Onsager's bound for 33 ions in a round harmonic trap

33 classical point ions move in three dimensions: 10 of kind A (charge q = 1, stiffness s = 1), 15 of kind B (charge q = 1, stiffness s = 2), 2 of kind C (charge q = 3, stiffness s = 3) and 6 of kind D (charge q = 3, stiffness s = 4). A pair at distance r has the energy qq′/r, and the trap gives each particle qsρ²/2, where ρ is its distance from the centre. A charge 10 of the same sign is fixed at the centre. Enclose the lowest energy E₀.

Bounds are rounded outwards (lower ones down, upper ones up). Percentage gaps come from the printed bounds.

Onsager's idea is to smear each charge over a ball of radius a. By Newton's theorem that can only lower the repulsions, and it adds the self-energy 3q²/(5a). The result is a charged fluid, whose energy is convex in its density, so it can't lie below the fluid's equilibrium.

The fluid. A layer that encloses the charge y balances at ρ³ = y/s, and adds (3/2)(sy²)^(1/3) per unit charge, whose integral is 0.9(sy⁵)^(1/3). Stiffer kinds lie inside, with empty gaps between them.
kind | y | ρ | energy
D | 10 to 28 | 1.357 to 1.913 | 302.55
C | 28 to 34 | 2.105 to 2.246 | 128.05
B | 34 to 49 | 2.571 to 2.904 | 339.39
A | 49 to 59 | 3.659 to 3.893 | 214.23
The total is 984.22.

Smearing also raises a particle's trap energy by (3/10)qsa². The two costs are least at a³ = q/s, when the ball has the fluid's density, and then total 0.9q²/a. The table uses the unrounded a.
kind | a | cost each | cost in all
A | 1 | 0.9 | 9.00
B | 0.7937 | 1.13393 | 17.01
C | 1 | 8.1 | 16.20
D | 0.9086 | 8.9152 | 53.49
Subtracting 95.70 gives E₀ ≥ 888.5.

The best of 300 numerical descents gives 888.5 ≤ E₀ ≤ 907.6. Its particles lie at these ρ:
kind | fluid | crystal | 2a | median distance to the nearest particle of any kind
A | 3.66–3.89 | 10 at 3.66–3.70 | 2.00 | 2.08
B | 2.57–2.90 | 15 at 2.59–2.66 | 1.59 | 1.68
C | 2.11–2.25 | 2 at 1.96 | 2.00 | 1.83
D | 1.36–1.91 | 6 at 1.63–1.64 | 1.82 | 1.80

Overlapping balls account for under 0.1% of the gap (uncertified, from unrounded values): 2 BB pairs within 1.59, the closest at 1.53 (under 0.1%) and 1 BD pair within 1.70, the closest at 1.70 (under 0.1%). The rest is the smeared crystal's energy above the fluid's. Relative to the correlation energy, 76.62, by which the crystal undercuts the 984.22 of the fluid, the gap is 25%. Other shapes, each at its best size, do no better:
smearing | lower bound | gap
hollow spheres | 883.7 | 31%
Gaussian clouds | 885.2 | 29%
balls of one radius, 0.907 | 887.9 | 26%

By the virial theorem the trap holds a third of E₀, so in any ground state its energy is between 296.1 and 302.6.